Raising a lower bound with T1 and T2 operators, a few at a time: 6 electrons in 6 orbitals of ethynol, in a state of higher spin

Ethynol (C₂H₂O, SMILES C#CO, with its heavy atoms numbered from the left). Bond lengths in Å: C1–C2 1.20; C2–O 1.30; O–H5 0.96. We keep 6 electrons in 6 localized RHF/cc-pVDZ orbitals, and freeze the other 16. Filled in the mean field: 1 = σ(C2–O), 2 = σ(O–H5), 3 = π(C1–C2). Empty: 4 = π*(C1–C2), 5 = σ*(O–H5), 6 = σ*(C2–O).

Let a_p and b_p remove an up and a down electron from orbital p, and E_pq = a_p†a_q + b_p†b_q. Then H = Σ h_pq E_pq + ½ Σ (pq|rs) (E_pq E_rs − δ_qr E_ps) is defined by these rounded integrals, with h_pq = h_qp and (pq|rs) = (qp|rs) = (rs|pq). Any others are set to zero. That can drop small repulsion integrals, apart from their mean field, which we add to h. With that and the rounding, this H is only a model of the active space. Energies are in millihartree.
h11 = −3796, h22 = −3427, h33 = −2073, h44 = −1898, h55 = −2106, h66 = −2454, h12 = −300, h15 = −39, h16 = 224, h25 = −397, h26 = 87, h34 = 347, h56 = 33
(11|11) = 866, (11|22) = 563, (11|33) = 354, (11|44) = 430, (11|55) = 477, (11|66) = 756, (22|22) = 853, (22|33) = 238, (22|44) = 291, (22|55) = 701, (22|66) = 527, (33|33) = 489, (33|44) = 482, (33|55) = 218, (33|66) = 380, (44|44) = 513, (44|55) = 260, (44|66) = 453, (55|55) = 667, (55|66) = 450, (66|66) = 723
(12|12) = 31, (13|13) = 11, (14|14) = 20, (15|15) = 20, (16|16) = 183, (24|24) = 5, (25|25) = 172, (26|26) = 24, (34|34) = 130, (36|36) = 16, (45|45) = 2, (46|46) = 37, (56|56) = 17
(11|12) = 27, (11|16) = −87, (11|25) = 138, (11|26) = −32, (11|34) = −122, (11|56) = 15, (22|12) = 40, (22|15) = 28, (22|16) = −139, (22|25) = 95, (22|26) = −5, (22|34) = −61, (22|56) = 13, (33|15) = −2, (33|16) = 67, (33|25) = 23, (33|26) = −16, (33|34) = 4, (44|12) = 2, (44|15) = −2, (44|16) = 67, (44|25) = 41, (44|26) = −19, (44|34) = −22, (44|56) = 4, (55|12) = 19, (55|15) = 20, (55|16) = −112, (55|25) = 12, (55|26) = 2, (55|34) = −50, (55|56) = 16, (66|12) = 14, (66|15) = −4, (66|16) = −47, (66|25) = 130, (66|26) = −22, (66|34) = −124, (66|56) = 20
(12|15) = 20, (12|16) = −14, (12|25) = 12, (12|26) = −20, (12|56) = −16, (13|14) = −14, (13|24) = 2, (13|36) = 13, (13|46) = −19, (14|24) = −2, (14|36) = −16, (14|46) = 23, (15|25) = −7, (15|26) = −15, (15|56) = −15, (16|25) = −68, (16|26) = −8, (16|34) = −31, (16|56) = −9, (23|46) = 2, (24|36) = 2, (24|45) = 3, (24|46) = −5, (25|34) = −12, (25|56) = 9, (26|34) = 7, (26|56) = 17, (34|56) = −3, (36|46) = −22

Here we take a higher spin than the mean field has, and keep the same orbitals and geometry.

E₀ is the lowest energy of this finite-basis H for 6 electrons with total spin 1. ⟨H⟩ is linear in the moments γ_pq = ⟨E_pq⟩ and Γ(pq|rs) = ⟨E_pq E_rs⟩ − δ_qr γ_ps, the spin-free one- and two-electron reduced density matrices (RDMs). As H is real, we can take the state to be real, with γ_pq = γ_qp and Γ(pq|rs) = Γ(rs|pq) = Γ(qp|sr). Minimizing ⟨H⟩ over all values of the moments that meet a chosen set of necessary conditions is a semidefinite program, and gives a lower bound (the variational 2-RDM method, or bootstrap).

Our operators are the excitations E_pq, the triplet excitations M_pq = √6 b_p†a_q, the singlet pairs S_pq = b_q a_p + b_p a_q, the triplet pairs T_pq = √6 a_q a_p, the hole pairs S† and T†, and c_p = √2 a_p and c†. The square roots only clear fractions. Averaging a state over all directions of its spin leaves γ and Γ unchanged, so we always do so, for trial states too. Then γ and Γ determine the averages of our operators' products, through ⟨a_p†a_q⟩ = γ_pq/2, ⟨a_p†b_r†b_s a_q⟩ = [2Γ(pq|rs) + Γ(ps|rq)]/6 and ⟨a_p†a_r†a_s a_q⟩ = [Γ(pq|rs) − Γ(ps|rq)]/6, and the same with a and b exchanged.

The N-representability conditions that we impose are:
- Sum rules, two for the number of electrons and one for the total spin: Σ γ_pp = 6, Σ_r Γ(pq|rr) = 5γ_pq and Σ Γ(pq|qp) = −10.
- The square O†O has ⟨O†O⟩ ≥ 0 for every real combination O of the operators in a chosen basis, so that their moment matrix ⟨A†B⟩ is positive semidefinite. It has a block for each type of operator, and the constant 1 counts as type E. Complete blocks give the P (S, T), Q (S†, T†) and G (E, M) conditions.

For a cubic operator O, the three-body terms cancel in the anticommutator {O†, O} = O†O + OO†, which we take as its square. So ⟨{O†, O}⟩ ≥ 0 is one more condition on the same moments (Erdahl). Cubic operators in the basis get blocks of their own, with entries ⟨{A†, B}⟩. The blocks Ec and Ma hold the products E_pq c_r (spin 1/2) and M_pq a_r (spin 3/2), and if complete they give the T2 condition. Sc and Ta hold S_pq c_r (spin 1/2) and T_pq a_r (spin 3/2), and give T1. Not all are independent, as S_pq c_r + S_qr c_p + S_rp c_q = 0. As in the T2′ condition, block Ec can also take linear operators L′ and L″, through ⟨(O + L′)†(O + L′) + (O + L″)(O + L″)†⟩ ≥ 0.

This H is small enough to diagonalize, so we do that first. To make a trial state, we take the main kets of the exact lowest state, and optimize and round their amplitudes. This trial state, which we don't normalize, gives an upper bound. In its kets, pq creates the singlet pair a_p†b_q† + a_q†b_p†, pp creates a_p†b_p†, and a lone p creates a_p†.
ψ = 200|11 22 3 4⟩ − 17|11 55 3 4⟩ − 15|22 66 3 4⟩ − 5|22 33 1 6⟩ − 4|11 25 3 4⟩ − 4|14 22 3 6⟩ + 3|16 25 3 4⟩ + 3|22 36 1 4⟩ − 2|11 66 3 4⟩ − 2|12 55 3 4⟩ − 2|12 56 3 4⟩ − 2|12 66 3 4⟩ + 2|22 44 1 6⟩ − 2|22 55 3 4⟩ + |11 46 2 3⟩ + |55 66 3 4⟩
Its energy is U ≈ −11602.620, and its correlation energy, counted from its first ket, is 37. The orbitals hold 1.98, 1.98, 1.00, 1.00, 0.02 and 0.02 electrons. By the gap we mean U minus the lower bound, and by a gain or loss a rise or fall of the lower bound. We also use E₀ to judge our progress and decide when to stop.

We start with every linear and quadratic operator in the basis. The bound is then −11620.25.

At each step we look for single operators or small groups that would rule out the current minimizer, and shortlist them, mainly by cheap estimates that use ψ. We try each candidate by solving again, and keep the one that raises the bound most per operator. Those that we show or work through are picked afterwards: the winner, and a sample that favours large gains and violations. Choices are made before rounding, and ties or very near ties are broken arbitrarily. Gains, losses and computed bounds follow from the rounded gaps, so a very small gain or loss shows as zero. Moments, matrix entries, weights and other diagnostics are each rounded from unrounded values, so they can disagree in the last digits, or show as zero when small. Numbers are computed in floating point unless they are called proved. Proved bounds are rounded outwards, and the windows between them come from the printed numbers, as do percentages. By the minimizer we mean the optimal moments, taken near their analytic centre if they aren't unique.

The dual solution is a certificate: it writes ⟨H⟩ as the bound plus nonnegative terms, such as weighted squares. A term's slack is its value in ψ, so the slacks add up to the gap and show where the bound, or ψ, falls short. In a tight certificate, an operator's square can therefore have a large weight only if the operator nearly annihilates ψ. A certificate's split into squares isn't unique, so squares that we quote in different places can come from different splits. If a square averages to −v at the minimizer, forcing it up to zero should raise the bound by about kv²/2, where k is its stiffness. A new operator often gains more than that, since it allows other squares too. One extra solve gives the stiffness of every square: 1/k = gᵀ(∇²Φ)⁻¹g, where g is the gradient of that average with respect to the independent moments, and Φ = −μ Σ log det is the interior-point solver's barrier, summed over the blocks and scalar inequalities, at the central path's point with μ = gap/200.

Step 1. The gap is 17.63. We try 29 candidates, and show 6.
Terms with most slack, taking at most one from each block: the square of E16 − 0.96 E25 − 0.48 E11 + 1.68 + … with weight 228 has 2.6; the square of S46 − 0.66 S36 + 0.46 S45 − 0.25 S35 + … with weight 107 has 1.5; the square of S24† − 0.96 S14† + 0.93 S13† − 0.66 S23† + … with weight 26 has 0.8.
The off-diagonal moments that lower the minimizer's energy most, relative to ψ, are Γ(25|25) = −0.25 (−0.17 in ψ; coefficient 172 in ⟨H⟩, counting every term with this moment), Γ(16|16) = −0.22 (−0.15 in ψ; coefficient 183 in ⟨H⟩), γ12 = 0.014 (0.004 in ψ; coefficient −600 in ⟨H⟩) and Γ(34|34) = −0.04 (0.00 in ψ; coefficient 130 in ⟨H⟩).
add | lowest eigenvector of the enlarged matrix | eigenvalue −v | eigenvector's square in ψ | k | kv²/2 | gain
E42c5 | E42c5 | −0.029 | 0.0035 | 4200 | 1.8 | 1.80
E42c5, E45c2 | 0.7 E42c5 − 0.7 E45c2 | −0.068 | 0.0018 | 1400 | 3.2 | 3.30
S14c6 | S14c6 | −0.015 | 0.0066 | 4300 | 0.48 | 0.60
S23c5, S35c2 | 0.7 S35c2 − 0.7 S23c5 | −0.068 | 0.0018 | 1500 | 3.5 | 3.82
S24c5 | S24c5 | −0.028 | 0.0035 | 4100 | 1.6 | 1.72
S24c5, S45c2 | 0.7 S24c5 − 0.7 S45c2 | −0.067 | 0.0018 | 1600 | 3.6 | 3.41
We keep S23c5 and S35c2. Since S35c2 takes an electron from the nearly empty σ*(O–H5), and its adjoint puts an electron into the nearly full σ(O–H5), both nearly annihilate ψ, and its square averages to only 0.0035 there. The new certificate has S35c2 in the square of S35c2 − S23c5, with weight 38.

Step 2. The gap is 13.81. We try 29 candidates, and show 12.
Slack in each block or other part of the certificate, leaving out any that rounds to zero: E 5.0, M 1.1, S 4.8, S† 2.8, Sc 0.1.
(a) The minimizer has Γ(22|44) = 1.74 (1.98 in ψ). For A = S24c5,
⟨{A†, A}⟩ = 4 − 2γ22 − 2γ44 − 2γ55 + 2Γ(22|44) + Γ(22|55) + 2Γ(24|42) + Γ(44|55) = −0.018
So O = A has ⟨{O†, O}⟩ = −0.018, against 0.0035 in ψ.
Adding S24c5 would give the enlarged matrix the lowest eigenvalue −0.018, whose eigenvector's square has stiffness 4000, which suggests a gain of 0.65. It gains 1.08.
(b) The minimizer has Γ(22|44) = 1.74 (1.98 in ψ). For A = S45c2 and B = S24c5,
⟨{A†, A}⟩ = 4 − 2γ22 − 2γ44 − 2γ55 + Γ(22|44) + Γ(22|55) + 2Γ(44|55) + 2Γ(45|54) = −0.02
⟨{A†, B}⟩ = −2 + γ22 + γ44 + γ55 − Γ(22|44) − Γ(24|42) + Γ(25|52) − Γ(44|55) − Γ(45|54) = 0.028, ⟨{B†, B}⟩ = 4 − 2γ22 − 2γ44 − 2γ55 + 2Γ(22|44) + Γ(22|55) + 2Γ(24|42) + Γ(44|55) = −0.02
So O = A − 0.9B has ⟨{O†, O}⟩ = −0.087, against 0.0033 in ψ.
Adding S24c5 and S45c2 would give eigenvalue −0.049 and stiffness 2800, so we expect 3.4. They gain 2.58, and separately they gain 1.08 and 1.08.
(c) The minimizer has γ44 = 0.89 (1.00 in ψ). For A = E45c2 and B = E42c5,
⟨{A†, A}⟩ = 2γ44 − Γ(22|44) + Γ(22|55) + 2Γ(45|54) = −0.02
⟨{A†, B}⟩ = −γ44 − Γ(24|42) + Γ(25|52) − Γ(45|54) = 0.025, ⟨{B†, B}⟩ = 2γ44 + Γ(22|55) + 2Γ(24|42) − Γ(44|55) = −0.01
So O = A − 0.9B has ⟨{O†, O}⟩ = −0.073, against 0.0033 in ψ.
Adding E42c5 and E45c2 would give eigenvalue −0.039 and stiffness 1300, so we expect 1.0. They gain 1.03, and separately they gain 0.13 and 0.22.
Gains from other candidates: E36c1 → 0.26; E45c2 → 0.22; E46c1 → 0.30; S13c5 → 0.07; S26c1 → 0.77; S26c5 → 0.04; S36c1 → 1.29; S45c2 → 1.08; S55c3 → 0.02.
We keep S24c5 and S45c2. Since S24c5 takes an electron from the nearly empty σ*(O–H5), and its adjoint puts an electron into the nearly full σ(O–H5), both nearly annihilate ψ, and its square averages to only 0.0035 there. The new certificate has S24c5 in the square of S24c5 − 0.8 S45c2 − 0.03 S35c2 + …, with weight 43.

Step 3. The gap is 11.23. We try 29 candidates, and show 10.
Terms with most slack: the square of S46 − 0.45 S36 + 0.07 S14 − 0.05 S13 + … with weight 161 has 1.5; the square of E16 − 0.64 E25 − 0.56 E22 + 1.98 + … with weight 303 has 1.3.
The minimizer has Γ(11|22) = 3.87 (3.94 in ψ) and γ66 = 0.035 (0.016 in ψ). For A = S26c1,
⟨{A†, A}⟩ = 4 − 2γ11 − 2γ22 − 2γ66 + Γ(11|22) + Γ(11|66) + 2Γ(22|66) + 2Γ(26|62) = −0.020
So O = A has ⟨{O†, O}⟩ = −0.020, against 0.0025 in ψ.
Adding S26c1 would give eigenvalue −0.020 and stiffness 4600, so we expect 0.92. It gains 0.74.
Other candidates:
add | eigenvector | −v | in ψ | k | kv²/2 | gain
E31c6 | E31c6 | −0.015 | 0.0058 | 4300 | 0.48 | 0.46
E31c6, E36c1 | 0.7 E36c1 − 0.7 E31c6 | −0.038 | 0.0074 | 1200 | 0.87 | 1.00
E36c1 | E36c1 | −0.015 | 0.0052 | 2500 | 0.28 | 0.41
S13c6, S36c1 | 0.7 S36c1 − 0.7 S13c6 + 0.1 S23c5 − 0.1 S35c2 | −0.040 | 0.0068 | 1600 | 1.3 | 1.67
S15c3 | 0.7 S23c5 − 0.6 S35c2 + 0.4 S15c3 − 0.05 S45c2 + … | −0.0041 | 0.0059 | 13000 | 0.11 | 0.21
S34c5 | S34c5 | −0.0031 | 0.00010 | 4200 | 0.02 | 0.04
S36c1 | S36c1 − 0.3 S35c2 + 0.1 S23c5 + … | −0.017 | 0.0042 | 5100 | 0.74 | 1.09
S46c5 | 0.7 S24c5 − 0.5 S45c2 − 0.4 S23c5 − 0.023 S46c5 + … | −0.0011 | 0.0025 | 23000 | 0.01 | 0.04
S55c4 | 0.8 S45c2 − 0.6 S24c5 + 0.1 S23c5 + 0.06 S55c4 + … | −0.014 | 0.014 | 2500 | 0.25 | 0.40
We keep S36c1, which takes three electrons from σ(C2–O), π(C1–C2) and σ*(C2–O).

Step 4. The gap is 10.14. We try 30 candidates, and show 7.
Slack by part: E 3.7, M 0.9, S 2.8, S† 2.2, Sc 0.5.
The minimizer has Γ(22|44) = 1.76 (1.98 in ψ). For A = S24c5, B = S45c2 and C = S56c3,
⟨{A†, A}⟩ = 4 − 2γ22 − 2γ44 − 2γ55 + 2Γ(22|44) + Γ(22|55) + 2Γ(24|42) + Γ(44|55) = 0.0053
⟨{A†, B}⟩ = −2 + γ22 + γ44 + γ55 − Γ(22|44) − Γ(24|42) + Γ(25|52) − Γ(44|55) − Γ(45|54) = 0.0056, ⟨{B†, B}⟩ = 4 − 2γ22 − 2γ44 − 2γ55 + Γ(22|44) + Γ(22|55) + 2Γ(44|55) + 2Γ(45|54) = 0.0060
⟨{A†, C}⟩ = −Γ(23|46) − Γ(26|43) = 0.041, ⟨{B†, C}⟩ = Γ(23|46) = −0.042, ⟨{C†, C}⟩ = 4 − 2γ33 − 2γ55 − 2γ66 + Γ(33|55) + Γ(33|66) + 2Γ(55|66) + 2Γ(56|65) = 1.72
So O = A − 0.9B − 0.05C has ⟨{O†, O}⟩ = −0.0035, against 0.0083 in ψ.
Adding S56c3 would give eigenvalue −0.0020 and stiffness 22000, so we expect 0.04. It gains 0.08.
Other candidates:
add | eigenvector | −v | in ψ | k | kv²/2 | gain
E31c6, E41c6 | 0.7 E41c6 + 0.7 E31c6 | −0.016 | 0.0036 | 6200 | 0.79 | 0.77
S13c6 | 0.8 S13c6 − 0.6 S36c1 − 0.2 S23c5 + 0.1 S35c2 + … | −0.013 | 0.0067 | 3200 | 0.27 | 0.58
S14c6 | 0.9 S14c6 − 0.4 S36c1 − 0.1 S24c5 + 0.05 S35c2 + … | −0.017 | 0.0040 | 4900 | 0.71 | 0.98
S22c4 | 0.8 S45c2 − 0.6 S24c5 − 0.07 S22c4 + … | −0.015 | 0.019 | 1900 | 0.21 | 0.37
S26c1 | S26c1 | −0.017 | 0.0025 | 5800 | 0.84 | 0.73
S36c2 | 0.6 S45c2 − 0.5 S24c5 − 0.5 S36c1 − 0.3 S36c2 + … | −0.0039 | 0.0053 | 8500 | 0.06 | 0.11
We keep S14c6, which takes three electrons from σ(C2–O), π*(C1–C2) and σ*(C2–O). The new certificate has S14c6 in the square of S36c1 − 0.85 S14c6 − 0.58 S35c2 + 0.54 S24c5 + …, with weight 65.

Step 5. The gap is 9.16. We try 30 candidates, and show 10.
(a) The minimizer has Γ(11|22) = 3.84 (3.94 in ψ) and γ66 = 0.036 (0.016 in ψ). For A = S26c1,
⟨{A†, A}⟩ = 4 − 2γ11 − 2γ22 − 2γ66 + Γ(11|22) + Γ(11|66) + 2Γ(22|66) + 2Γ(26|62) = −0.015
So O = A has ⟨{O†, O}⟩ = −0.015, against 0.0025 in ψ.
Adding S26c1 would give eigenvalue −0.015 and stiffness 6100, so we expect 0.69. It gains 0.53.
(b) The minimizer has Γ(15|51) = −0.05 (−0.02 in ψ; coefficient 20 in ⟨H⟩) and Γ(55|66) = 0.026 (0.002 in ψ). For A = E51c6 and B = E51c5,
⟨{A†, A}⟩ = 2γ55 + Γ(11|66) + 2Γ(15|51) − Γ(55|66) = −0.004
⟨{A†, B}⟩ = Γ(11|56) − Γ(55|56) = −0.017, ⟨{B†, B}⟩ = 2γ55 + Γ(11|55) + 2Γ(15|51) − Γ(55|55) = 0.06
So O = A + 0.2B has ⟨{O†, O}⟩ = −0.0084, against 0.0046 in ψ.
Adding E51c5 and E51c6 would give eigenvalue −0.0080 and stiffness 4600, so we expect 0.15. They gain 0.16, and separately they gain 0.00 and 0.03.
(c) The minimizer has Γ(22|44) = 1.71 (1.98 in ψ). For A = S45c2, B = S24c5 and C = S22c4,
⟨{A†, A}⟩ = 4 − 2γ22 − 2γ44 − 2γ55 + Γ(22|44) + Γ(22|55) + 2Γ(44|55) + 2Γ(45|54) = 0.006
⟨{A†, B}⟩ = −2 + γ22 + γ44 + γ55 − Γ(22|44) − Γ(24|42) + Γ(25|52) − Γ(44|55) − Γ(45|54) = 0.006, ⟨{B†, B}⟩ = 4 − 2γ22 − 2γ44 − 2γ55 + 2Γ(22|44) + Γ(22|55) + 2Γ(24|42) + Γ(44|55) = 0.006
⟨{A†, C}⟩ = 2γ25 − 2Γ(22|25) − 2Γ(24|45) − 2Γ(25|44) = 0.20, ⟨{B†, C}⟩ = 2γ25 − 2Γ(22|25) + 2Γ(24|45) = −0.13, ⟨{C†, C}⟩ = 8 − 8γ22 − 4γ44 + 4Γ(22|22) + 4Γ(22|44) = 3.39
So O = A − 0.8B − 0.1C has ⟨{O†, O}⟩ = −0.027, against 0.042 in ψ.
Adding S22c4 would give eigenvalue −0.015 and stiffness 2100, so we expect 0.24. It gains 0.43.
Gains from other candidates: S13c6 → 0.41; S15c3 → 0.34; S23c6 → 0.03; S33c4 → 0.11; S33c5 → 0.00; S45c1 → 0.09; S55c4 → 0.42.
We keep S26c1, which takes three electrons from σ(C2–O), σ(O–H5) and σ*(C2–O).

Step 6. The gap is 8.63. We try 30 candidates, and show 8.
(a) The minimizer has Γ(22|44) = 1.74 (1.98 in ψ). For A = S45c2, B = S24c5 and C = S22c4,
⟨{A†, A}⟩ = 4 − 2γ22 − 2γ44 − 2γ55 + Γ(22|44) + Γ(22|55) + 2Γ(44|55) + 2Γ(45|54) = 0.005
⟨{A†, B}⟩ = −2 + γ22 + γ44 + γ55 − Γ(22|44) − Γ(24|42) + Γ(25|52) − Γ(44|55) − Γ(45|54) = 0.006, ⟨{B†, B}⟩ = 4 − 2γ22 − 2γ44 − 2γ55 + 2Γ(22|44) + Γ(22|55) + 2Γ(24|42) + Γ(44|55) = 0.006
⟨{A†, C}⟩ = 2γ25 − 2Γ(22|25) − 2Γ(24|45) − 2Γ(25|44) = 0.19, ⟨{B†, C}⟩ = 2γ25 − 2Γ(22|25) + 2Γ(24|45) = −0.12, ⟨{C†, C}⟩ = 8 − 8γ22 − 4γ44 + 4Γ(22|22) + 4Γ(22|44) = 3.46
So O = A − 0.8B − 0.1C has ⟨{O†, O}⟩ = −0.023, against 0.042 in ψ.
Adding S22c4 would give eigenvalue −0.015 and stiffness 2100, so we expect 0.24. It gains 0.44.
(b) The minimizer has γ33 = 1.10 (1.00 in ψ) and Γ(13|31) = −1.10 (−0.99 in ψ; coefficient 11 in ⟨H⟩). For A = S13c6 and B = S36c1,
⟨{A†, A}⟩ = 4 − 2γ11 − 2γ33 − 2γ66 + 2Γ(11|33) + Γ(11|66) + 2Γ(13|31) + Γ(33|66) = −0.005
⟨{A†, B}⟩ = −2 + γ11 + γ33 + γ66 − Γ(11|33) − Γ(13|31) + Γ(16|61) − Γ(33|66) − Γ(36|63) = 0.012, ⟨{B†, B}⟩ = 4 − 2γ11 − 2γ33 − 2γ66 + Γ(11|33) + Γ(11|66) + 2Γ(33|66) + 2Γ(36|63) = 0.002
So O = A − 0.8B has ⟨{O†, O}⟩ = −0.023, against 0.012 in ψ.
Adding S13c6 would give eigenvalue −0.015 and stiffness 2600, so we expect 0.29. It gains 0.37.
Gains from other candidates: E31c6 and E41c6 → 0.12; S12c5 → 0.05; S15c3 → 0.34; S16c3 → 0.37; S23c6 → 0.05; S25c1 → 0.07.
We keep S22c4, which takes three electrons from σ(O–H5) and π*(C1–C2).

Step 7. The gap is 8.19. We try 32 candidates, and show 6.
Gains from some candidates: E36c1 and E46c1 → 0.09; S13c6 → 0.31; S15c6, S56c1 and S56c2 → 1.03; S16c4 → 0.30; S33c6 → 0.04; S33c6 and S44c6 → 0.20.
A larger group can help where its members can't. So when progress is slow, we may also add many of a block's operators at once, and repeatedly drop those that the certificate needs least. Of the groups along the way that are small enough for one step (never over 14) and keep over 15% of the gain that the pruning starts with, we take the one that gains most per operator. Blocks that are hardly violated or lack fewer than four operators are left out. A dash means that the operators added gain too little to be worth pruning, or that pruning left no such group. In blocks Ec and Sc the pruning starts from only 64 of the missing operators.
block | lowest eigenvalue if complete | missing operators | gain from all | group left by pruning | its gain | per operator
Ec | −0.034 | 228 | 6.69 | E31c6, E36c1, E41c6, E46c1 | 0.86 | 0.22
Sc | −0.039 | 82 | 6.70 | S11c4, S13c6, S15c2, S22c5, S33c4, S46c1, S66c3, S66c4 | 2.96 | 0.37
We keep S11c4, S13c6, S15c2, S22c5, S33c4, S46c1, S66c3 and S66c4.

Step 8. The gap is 5.23. We try 31 candidates, and show 10.
Slack by part: E 1.7, M 0.2, S 0.8, S† 1.1, T† 0.1, Sc 1.3.
Terms with most slack: the square of S13c6 − 0.95 S45c2 − 0.9 S36c1 + 0.89 S24c5 + … with weight 35 has 0.7; the square of S46 − 0.9 S36 + 0.17 S45 − 0.09 S13 + … with weight 30 has 0.5.
The minimizer has γ33 = 1.09 (1.00 in ψ) and Γ(23|32) = −1.09 (−0.99 in ψ; coefficient 0 in ⟨H⟩). For A = S23c5, B = S35c2 and C = S46c5,
⟨{A†, A}⟩ = 4 − 2γ22 − 2γ33 − 2γ55 + 2Γ(22|33) + Γ(22|55) + 2Γ(23|32) + Γ(33|55) = 0.007
⟨{A†, B}⟩ = −2 + γ22 + γ33 + γ55 − Γ(22|33) − Γ(23|32) + Γ(25|52) − Γ(33|55) − Γ(35|53) = 0.0061, ⟨{B†, B}⟩ = 4 − 2γ22 − 2γ33 − 2γ55 + Γ(22|33) + Γ(22|55) + 2Γ(33|55) + 2Γ(35|53) = 0.006
⟨{A†, C}⟩ = 2Γ(24|36) + 2Γ(26|34) = −0.093, ⟨{B†, C}⟩ = −Γ(24|36) − Γ(26|34) = 0.046, ⟨{C†, C}⟩ = 4 − 2γ44 − 2γ55 − 2γ66 + Γ(44|55) + 2Γ(44|66) + 2Γ(46|64) + Γ(55|66) = 2.12
So O = A − 0.9B + 0.06C has ⟨{O†, O}⟩ = −0.0076, against 0.010 in ψ.
Adding S46c5 would give eigenvalue −0.0079 and stiffness 2900, so we expect 0.09. It gains 0.17.
Other candidates:
add | eigenvector | −v | in ψ | k | kv²/2 | gain
E34c5, E43c5 | E43c5 + 0.1 E34c5 | −0.017 | 0.0003 | 730 | 0.11 | 0.08
S11c3 | 0.6 S14c6 − 0.6 S46c1 − 0.4 S13c6 − 0.04 S11c3 + … | −0.0071 | 0.0077 | 14000 | 0.35 | 0.43
S11c5 | S26c1 − 0.2 S11c5 + 0.1 S22c5 + 0.1 S15c2 | −0.0056 | 0.0043 | 18000 | 0.28 | 0.26
S13c5, S23c6, S46c5 | 0.7 S23c5 − 0.4 S13c5 − 0.4 S35c2 − 0.3 S13c6 + … | −0.021 | 0.017 | 1000 | 0.22 | 0.38
S13c5, S46c5 | 0.7 S23c5 − 0.5 S13c5 − 0.4 S35c2 − 0.2 S13c6 + … | −0.019 | 0.017 | 1100 | 0.20 | 0.33
S16c2 | 0.8 S15c2 + 0.5 S16c2 + 0.3 S22c5 + 0.09 S26c1 | −0.0056 | 0.0016 | 14000 | 0.22 | 0.26
S25c1 | 0.9 S26c1 + 0.3 S15c2 + 0.3 S25c1 + 0.2 S22c5 | −0.0026 | 0.0027 | 20000 | 0.07 | 0.09
S33c5 | S33c5 + … | −0.027 | 0.0008 | 140 | 0.05 | 0.05
S33c5, S44c5 | S33c5 + 0.1 S44c5 + … | −0.042 | 0.0004 | 160 | 0.14 | 0.10
We keep S11c3, which takes three electrons from σ(C2–O) and π(C1–C2).

Step 9. The gap is 4.80. We try 31 candidates, and show 15.
(a) The minimizer has Γ(11|22) = 3.85 (3.94 in ψ) and γ66 = 0.030 (0.016 in ψ). For A = S26c1 and B = S11c6,
⟨{A†, A}⟩ = 4 − 2γ11 − 2γ22 − 2γ66 + Γ(11|22) + Γ(11|66) + 2Γ(22|66) + 2Γ(26|62) = 0.000
⟨{A†, B}⟩ = 2γ12 − 2Γ(11|12) − 2Γ(12|66) − 2Γ(16|62) = −0.015, ⟨{B†, B}⟩ = 8 − 8γ11 − 4γ66 + 4Γ(11|11) + 4Γ(11|66) = 0.027
So O = A + 0.4B has ⟨{O†, O}⟩ = −0.0077, against 0.0024 in ψ.
Adding S11c6 would give eigenvalue −0.0068 and stiffness 9100, so we expect 0.21. It gains 0.30.
(b) The minimizer has γ33 = 1.10 (1.00 in ψ) and Γ(13|31) = −1.09 (−0.99 in ψ; coefficient 11 in ⟨H⟩). For A = S13c6, B = S23c6, C = S36c1 and D = S66c4,
⟨{A†, A}⟩ = 4 − 2γ11 − 2γ33 − 2γ66 + 2Γ(11|33) + Γ(11|66) + 2Γ(13|31) + Γ(33|66) = 0.0123
⟨{A†, B}⟩ = −2γ12 + 2Γ(12|33) + Γ(12|66) + 2Γ(13|32) = 0.0156, ⟨{B†, B}⟩ = 4 − 2γ22 − 2γ33 − 2γ66 + 2Γ(22|33) + Γ(22|66) + 2Γ(23|32) + Γ(33|66) = 0.028
⟨{A†, C}⟩ = −2 + γ11 + γ33 + γ66 − Γ(11|33) − Γ(13|31) + Γ(16|61) − Γ(33|66) − Γ(36|63) = 0.0021, ⟨{B†, C}⟩ = γ12 − Γ(12|33) − Γ(13|32) + Γ(16|62) = −0.0045, ⟨{C†, C}⟩ = 4 − 2γ11 − 2γ33 − 2γ66 + Γ(11|33) + Γ(11|66) + 2Γ(33|66) + 2Γ(36|63) = 0.011
⟨{A†, D}⟩ = −2Γ(14|36) − 2Γ(16|34) = −0.094, ⟨{B†, D}⟩ = −2Γ(24|36) − 2Γ(26|34) = 0.111, ⟨{C†, D}⟩ = 2Γ(14|36) = 0.08, ⟨{D†, D}⟩ = 8 − 4γ44 − 8γ66 + 4Γ(44|66) + 4Γ(66|66) = 4.33
So O = A − 0.7B − 0.6C + 0.05D has ⟨{O†, O}⟩ = −0.0093, against 0.031 in ψ.
Adding S23c6 would give eigenvalue −0.0092 and stiffness 1100, so we expect 0.05. It gains 0.09.
(c) The minimizer has γ44 = 0.90 (1.00 in ψ). For A = E43c5,
⟨{A†, A}⟩ = 2γ44 + Γ(33|55) + 2Γ(34|43) − Γ(44|55) = −0.007
So O = A has ⟨{O†, O}⟩ = −0.0070, against 0.00049 in ψ.
Adding E43c5 would give eigenvalue −0.0072 and stiffness 630, so we expect 0.02. It gains 0.02.
Gains from other candidates: S11c5 → 0.24; S12c3 → 0.06; S12c6 → 0.25; S13c5 → 0.11; S15c3 → 0.23; S16c2 → 0.25; S22c6 → 0.12; S24c1 → 0.26; S24c6 → 0.09; S26c3 → 0.26; S33c5 → 0.04; S33c5 and S44c5 → 0.10.
We keep S11c6, which takes three electrons from σ(C2–O) and σ*(C2–O). The new certificate has S11c6 in the square of S26c1 − 0.46 S15c2 + 0.29 S11c6 − 0.2 S22c5, with weight 71.

Step 10. The gap is 4.50. We try 36 candidates, and show 9.
add | eigenvector | −v | in ψ | k | kv²/2 | gain
E34c5, E43c5 | E43c5 + 0.1 E34c5 | −0.013 | 0.0003 | 730 | 0.06 | 0.05
S11c5 | S26c1 + 0.2 S15c2 − 0.1 S11c5 + 0.1 S22c5 + … | −0.0017 | 0.0032 | 30000 | 0.04 | 0.06
S22c6 | 0.9 S15c2 + 0.3 S22c5 + 0.2 S26c1 − 0.2 S22c6 + … | −0.0021 | 0.0026 | 22000 | 0.05 | 0.08
S26c3 | 0.6 S36c1 − 0.5 S13c6 − 0.4 S26c3 − 0.3 S35c2 + … | −0.0092 | 0.0067 | 5300 | 0.22 | 0.24
S33c5 | S33c5 − 0.05 S15c2 + … | −0.017 | 0.0008 | 140 | 0.02 | 0.02
S33c5, S44c5 | S33c5 + 0.1 S44c5 + … | −0.031 | 0.0003 | 160 | 0.08 | 0.07
S46c5 | 0.6 S23c5 − 0.5 S24c5 − 0.5 S35c2 + 0.07 S46c5 + … | −0.010 | 0.011 | 2500 | 0.13 | 0.22
S55c2, S56c1, S56c2 | 0.7 S56c2 + 0.6 S56c1 − 0.3 S55c2 + 0.09 S15c2 + … | −0.013 | 0.0043 | 9100 | 0.77 | 0.62
S56c4 | 0.5 S45c2 − 0.4 S24c5 + 0.4 S23c5 − 0.05 S56c4 + … | −0.0047 | 0.0073 | 6600 | 0.07 | 0.16
We keep S26c3, which takes three electrons from σ(O–H5), π(C1–C2) and σ*(C2–O). The new certificate has S26c3 in the square of S36c1 − 0.85 S13c6 − 0.31 S45c2 − 0.22 S26c3 + …, with weight 41, and its cross terms with S26c3 supply −5.5 of the coefficient −6 of Γ(34|65) in ⟨H⟩.

Step 11. The gap is 4.26. We try 31 candidates, and show 10.
add | eigenvector | −v | in ψ | k | kv²/2 | gain
E34c5, E43c5 | E43c5 + 0.1 E34c5 | −0.013 | 0.0003 | 610 | 0.05 | 0.04
E43c5 | E43c5 | −0.0082 | 0.00049 | 540 | 0.02 | 0.02
S12c4 | 0.6 S14c6 − 0.6 S46c1 − 0.3 S45c2 − 0.05 S12c4 + … | −0.0040 | 0.0092 | 10000 | 0.08 | 0.16
S14c5 | 0.6 S14c6 − 0.6 S46c1 − 0.3 S24c5 + 0.3 S14c5 + … | −0.0037 | 0.0049 | 7800 | 0.05 | 0.11
S14c5, S24c6, S46c5 | 0.6 S24c5 − 0.4 S45c2 + 0.4 S24c6 − 0.3 S14c6 + … | −0.015 | 0.012 | 1700 | 0.19 | 0.39
S24c1 | 0.7 S46c1 − 0.5 S14c6 − 0.3 S36c1 − 0.07 S24c1 + … | −0.0090 | 0.012 | 3700 | 0.15 | 0.24
S33c5 | S33c5 − 0.04 S15c2 + … | −0.020 | 0.0008 | 130 | 0.03 | 0.03
S44c1, S44c2 | 0.8 S44c2 − 0.6 S44c1 − 0.04 S26c1 + … | −0.026 | 0.0015 | 110 | 0.04 | 0.03
S46c5 | 0.6 S24c5 − 0.5 S23c5 − 0.5 S45c2 − 0.07 S46c5 + … | −0.0087 | 0.011 | 2900 | 0.11 | 0.22
S56c4 | 0.6 S45c2 − 0.5 S24c5 + 0.4 S23c5 − 0.04 S56c4 + … | −0.0041 | 0.0073 | 14000 | 0.12 | 0.18
We keep S24c1, which takes three electrons from σ(C2–O), σ(O–H5) and π*(C1–C2).

Step 12. The gap is 4.02. We try 30 candidates, and show 8.
(a) The minimizer has γ33 = 1.07 (1.00 in ψ). For A = S33c5,
⟨{A†, A}⟩ = 8 − 8γ33 − 4γ55 + 4Γ(33|33) + 4Γ(33|55) = −0.041
So O = A has ⟨{O†, O}⟩ = −0.041, against 0.0008 in ψ.
Adding S33c5 would give eigenvalue −0.041 and stiffness 130, so we expect 0.11. It gains 0.09.
(b) The minimizer has Γ(22|33) = 2.11 (1.98 in ψ). For A = E23c3,
⟨{A†, A}⟩ = γ22 − Γ(22|33) + Γ(33|33) = −0.008
So O = A has ⟨{O†, O}⟩ = −0.0080, against 0.00020 in ψ.
Adding E23c3 would give eigenvalue −0.0084 and stiffness 2600, so we expect 0.09. It gains 0.08.
(c) The minimizer has γ33 = 1.07 (1.00 in ψ) and Γ(33|44) = 0.93 (1.00 in ψ). For A = S33c4, B = S46c1 and C = S23c1,
⟨{A†, A}⟩ = 8 − 8γ33 − 4γ44 + 4Γ(33|33) + 4Γ(33|44) = 0.0001
⟨{A†, B}⟩ = −2Γ(13|63) = 0.0006, ⟨{B†, B}⟩ = 4 − 2γ11 − 2γ44 − 2γ66 + Γ(11|44) + Γ(11|66) + 2Γ(44|66) + 2Γ(46|64) = 0.012
⟨{A†, C}⟩ = 2Γ(14|23) = 0.037, ⟨{B†, C}⟩ = 2Γ(24|36) + 2Γ(26|34) = −0.146, ⟨{C†, C}⟩ = 4 − 2γ11 − 2γ22 − 2γ33 + Γ(11|22) + Γ(11|33) + 2Γ(22|33) + 2Γ(23|32) = 2.07
So O = A − 0.7B − 0.07C has ⟨{O†, O}⟩ = −0.0042, against 0.013 in ψ.
Adding S23c1 would give eigenvalue −0.015 and stiffness 1600, so we expect 0.18. It gains 0.32.
Gains from other candidates: S12c6 → 0.17; S35c1 → 0.18; S44c1 → 0.01; S44c1 and S44c2 → 0.14; S44c2 → 0.07.
We keep S23c1, which takes three electrons from σ(C2–O), σ(O–H5) and π(C1–C2).

Step 13. The gap is 3.70. We try 30 candidates, and show 7.
add | eigenvector | −v | in ψ | k | kv²/2 | gain
E43c5 | E43c5 | −0.016 | 0.0005 | 450 | 0.06 | 0.04
S12c6 | 0.7 S15c2 − 0.6 S12c6 + 0.3 S26c1 + 0.3 S22c5 + … | −0.0052 | 0.0038 | 8700 | 0.12 | 0.18
S14c5 | 0.6 S14c6 − 0.5 S24c5 − 0.4 S46c1 + 0.3 S14c5 + … | −0.0060 | 0.0059 | 2600 | 0.05 | 0.10
S16c2 | 0.8 S15c2 + 0.5 S16c2 + 0.4 S26c1 + 0.3 S22c5 + … | −0.0037 | 0.0018 | 18000 | 0.12 | 0.18
S22c1 | 0.9 S15c2 + 0.4 S22c5 − 0.2 S26c1 − 0.011 S22c1 + … | −0.00086 | 0.00064 | 79000 | 0.03 | 0.05
S35c1 | 0.6 S35c2 − 0.5 S23c5 + 0.5 S35c1 + 0.3 S46c1 + … | −0.0084 | 0.0095 | 3500 | 0.12 | 0.13
S44c1, S44c2 | 0.8 S44c2 − 0.6 S44c1 + … | −0.055 | 0.0016 | 71 | 0.11 | 0.06
We keep S12c6, which takes three electrons from σ(C2–O), σ(O–H5) and σ*(C2–O).

Step 14. The gap is 3.52. We try 30 candidates, and show 8.
Slack by part: E 1.17, M 0.11, S 0.19, S† 0.49, T† 0.14, Sc 1.42.
(a) The minimizer has γ44 = 0.95 (1.00 in ψ). For A = E43c5,
⟨{A†, A}⟩ = 2γ44 + Γ(33|55) + 2Γ(34|43) − Γ(44|55) = −0.018
So O = A has ⟨{O†, O}⟩ = −0.018, against 0.0005 in ψ.
Adding E43c5 would give eigenvalue −0.018 and stiffness 380, so we expect 0.06. It gains 0.03.
(b) The minimizer has Γ(11|22) = 3.90 (3.94 in ψ) and γ55 = 0.036 (0.017 in ψ). For A = S15c2, B = S12c6, C = S22c5 and D = S22c6,
⟨{A†, A}⟩ = 4 − 2γ11 − 2γ22 − 2γ55 + Γ(11|22) + 2Γ(11|55) + 2Γ(15|51) + Γ(22|55) = 0.0053
⟨{A†, B}⟩ = γ56 − Γ(11|56) − Γ(15|61) + Γ(25|62) = 0.0028, ⟨{B†, B}⟩ = 4 − 2γ11 − 2γ22 − 2γ66 + 2Γ(11|22) + Γ(11|66) + 2Γ(12|21) + Γ(22|66) = 0.008
⟨{A†, C}⟩ = 2γ12 − 2Γ(12|22) − 2Γ(12|55) − 2Γ(15|52) = −0.0107, ⟨{B†, C}⟩ = 2Γ(12|65) = 0.0012, ⟨{C†, C}⟩ = 8 − 8γ22 − 4γ55 + 4Γ(22|22) + 4Γ(22|55) = 0.029
⟨{A†, D}⟩ = −2Γ(12|56) − 2Γ(16|52) = 0.0171, ⟨{B†, D}⟩ = −4γ12 + 4Γ(12|22) + 2Γ(12|66) = 0.000, ⟨{C†, D}⟩ = −4γ56 + 4Γ(22|56) = −0.008, ⟨{D†, D}⟩ = 8 − 8γ22 − 4γ66 + 4Γ(22|22) + 4Γ(22|66) = 0.11
So O = A − 0.3B + 0.3C − 0.1D has ⟨{O†, O}⟩ = −0.0015, against 0.0021 in ψ.
Adding S22c6 would give eigenvalue −0.0019 and stiffness 33000, so we expect 0.06. It gains 0.09.
Gains from other candidates: E34c1 and E34c2 → 0.03; S12c5 → 0.06; S22c3 → 0.11; S44c2 → 0.03; S46c2 → 0.05; S55c4 → 0.14.
We keep S55c4, which takes three electrons from π*(C1–C2) and σ*(O–H5).

Step 15. The gap is 3.38. We try 40 candidates, and show 7.
Terms with most slack: the square of S46c1 − 0.87 S14c6 − 0.67 S36c1 + 0.55 S13c6 + … with weight 38 has 0.5; the square of E22 + 0.82 E55 + 0.74 E12 − 1.2 + … with weight 107 has 0.42.
Gains from some candidates: E43c5 and E43c6 → 0.05; S23c6 → 0.07; S24c6 → 0.09; S33c5 and S33c6 → 0.07; S36c2 → 0.07; S44c2 → 0.02; S55c6 → 0.08.
We again add many operators at once and prune them. In blocks Ec and Sc the pruning starts from only 64 of the missing operators.
block | lowest eigenvalue if complete | missing operators | gain from all | group left by pruning | its gain | per operator
Ec | −0.034 | 228 | 2.01 | E22c6, E26c1, E26c2, E33c6, E34c2, E44c6 | 0.08 | 0.013
Sc | −0.070 | 67 | 1.89 | S22c1, S25c1, S55c1, S55c2, S66c1, S66c2 | 0.37 | 0.062
We keep S24c6, which takes three electrons from σ(O–H5), π*(C1–C2) and σ*(C2–O).

Step 16. The gap is 3.29. We try 33 candidates, and show 10.
add | eigenvector | −v | in ψ | k | kv²/2 | gain
E43c5 | E43c5 | −0.020 | 0.0005 | 250 | 0.05 | 0.02
S15c3 | 0.6 S35c2 − 0.5 S23c5 − 0.3 S15c3 − 0.3 S24c5 + … | −0.0020 | 0.0064 | 11000 | 0.02 | 0.04
S15c6, S56c1, S56c2 | 0.6 S56c1 − 0.6 S15c6 + 0.5 S56c2 − 0.1 S12c6 + … | −0.013 | 0.0055 | 6900 | 0.58 | 0.43
S22c1 | 0.9 S15c2 + 0.3 S22c5 − 0.3 S12c6 − 0.011 S22c1 + … | −0.0010 | 0.00071 | 87000 | 0.04 | 0.07
S22c6 | 0.8 S15c2 − 0.4 S12c6 + 0.3 S26c1 − 0.1 S22c6 + … | −0.0017 | 0.0031 | 34000 | 0.05 | 0.08
S33c5 | S33c5 + … | −0.044 | 0.0008 | 61 | 0.06 | 0.02
S44c2 | S44c2 + … | −0.030 | 0.0008 | 83 | 0.04 | 0.02
S56c1 | 0.5 S26c1 + 0.5 S15c2 + 0.5 S56c1 − 0.4 S12c6 + … | −0.0019 | 0.0045 | 11000 | 0.02 | 0.04
S56c1, S56c2 | 0.7 S56c1 + 0.6 S56c2 + 0.1 S15c2 + 0.06 S22c5 + … | −0.0078 | 0.0058 | 11000 | 0.33 | 0.32
S56c4 | 0.6 S45c2 − 0.5 S24c5 + 0.3 S14c6 − 0.02 S56c4 + … | −0.00081 | 0.0028 | 46000 | 0.02 | 0.03
We keep S56c1 and S56c2.

In tables, O combines the new operators, and perhaps some already in the basis, so that its square has a negative average at the minimizer.

Steps 17 to 19, showing only what we keep:
step | gap | add | O | ⟨{O†, O}⟩ | in ψ | gain
17 | 2.968 | S55c1, S55c2 | S56c2 − 0.7 S55c2 + 0.7 S56c1 − 0.3 S55c1 | −0.016 | 0.0040 | 0.331
18 | 2.637 | S22c1 | S55c2 + 0.5 S55c1 + 0.06 S22c1 | −0.0026 | 0.010 | 0.069
19 | 2.568 | S11c5 | S26c1 + 0.4 S12c6 − 0.2 S11c5 + 0.2 S22c5 | −0.00092 | 0.0011 | 0.065

With 30 operators added, the bound is −11605.123 and the gap is 2.503. We stop here to keep the program small.

To judge what completing one block would gain, we can add up kv²/2 over the negative eigenvectors that it would have at the last minimizer:
block | lowest eigenvalue | Σ kv²/2 | gain
Ec | −0.034 | 2.2 | 1.164
Ma | −0.0025 | 0.005 | 0.007
Sc | −0.069 | 0.75 | 1.017
Ta | −0.0033 | 0.008 | 0.012
Completing every cubic block would leave a gap of 1.204.

To see which of the first 18 choices still matter, we take each out of the final basis in turn:
operators | gain when added | loss if removed now
S23c5, S35c2 | 3.82 | 2.76
S24c5, S45c2 | 2.58 | 2.92
S36c1 | 1.09 | 1.33
S14c6 | 0.98 | 1.53
S26c1 | 0.53 | 0.82
S22c4 | 0.44 | 0.090
S11c4, S13c6, S15c2, S22c5, S33c4, S46c1, S66c3, S66c4 | 2.96 | 4.36
S11c3 | 0.43 | 0.436
S11c6 | 0.30 | 0.058
S26c3 | 0.24 | 0.092
S24c1 | 0.24 | 0.65
S23c1 | 0.32 | 0.336
S12c6 | 0.18 | 0.040
S55c4 | 0.14 | 0.121
S24c6 | 0.09 | 0.053
S56c1, S56c2 | 0.32 | 0.57
S55c1, S55c2 | 0.331 | 0.330
S22c1 | 0.069 | 0.089

Call an orbital full if it holds over 1.5 electrons in ψ, empty if under 0.5, and otherwise half-full. This is what the bound loses when a whole class of operators is taken out of the basis, leaving aside the constant and any linear operators:
block | takes electrons from | puts them into | operators | loss
Sc | full, full, half-full | – | 5 | 1.75
Sc | empty, full, full | – | 6 | 1.88
Sc | empty, full, half-full | – | 10 | 12.72
Sc | full, full, full | – | 1 | 0.089
Sc | half-full, half-full, half-full | – | 1 | 0.56
Sc | empty, empty, full | – | 4 | 0.67
Sc | empty, empty, half-full | – | 3 | 1.33

The sum-of-squares certificate for the conditions that we chose, rounded to rational numbers and verified in exact arithmetic, proves E₀ ≥ −11605.124. These are some of its main squares:
weight | operator | slack
559 | E16 − 0.31 E22 − 0.27 E55 + 1.1 + … | 0.10
449 | E25 + 0.14 E11 + 0.13 E66 − 0.33 + … | 0.10
184 | E11 + 0.9 E66 − 0.55 E34 − 2.53 + … | 0.18
50 | S46c1 − 0.9 S14c6 + 0.28 S24c5 − 0.25 S45c2 + … | 0.36
43 | S36c1 − 0.91 S13c6 − 0.2 S45c2 + 0.17 S24c5 + … | 0.25
28 | S56c2 + 0.85 S56c1 − 0.69 S55c2 − 0.41 S55c1 + … | 0.12
The sum E22 + E55 counts the electrons in σ(O–H5) and σ*(O–H5) together, and that number fluctuates much less than its parts: its variance is 0.0012 in ψ, against 0.032 for E22 alone.
The sum E11 + E66 counts the electrons in σ(C2–O) and σ*(C2–O) together, and that number fluctuates much less than its parts: its variance is 0.0012 in ψ, against 0.027 for E11 alone.

With the trial state, we have proved −11605.124 ≤ E₀ ≤ −11602.620, a window of 2.504, or 6.8% of ψ's correlation energy. Our earlier diagonalization gave E₀ ≈ −11602.948, so the lower bound is off by 2.176 and the upper by 0.328.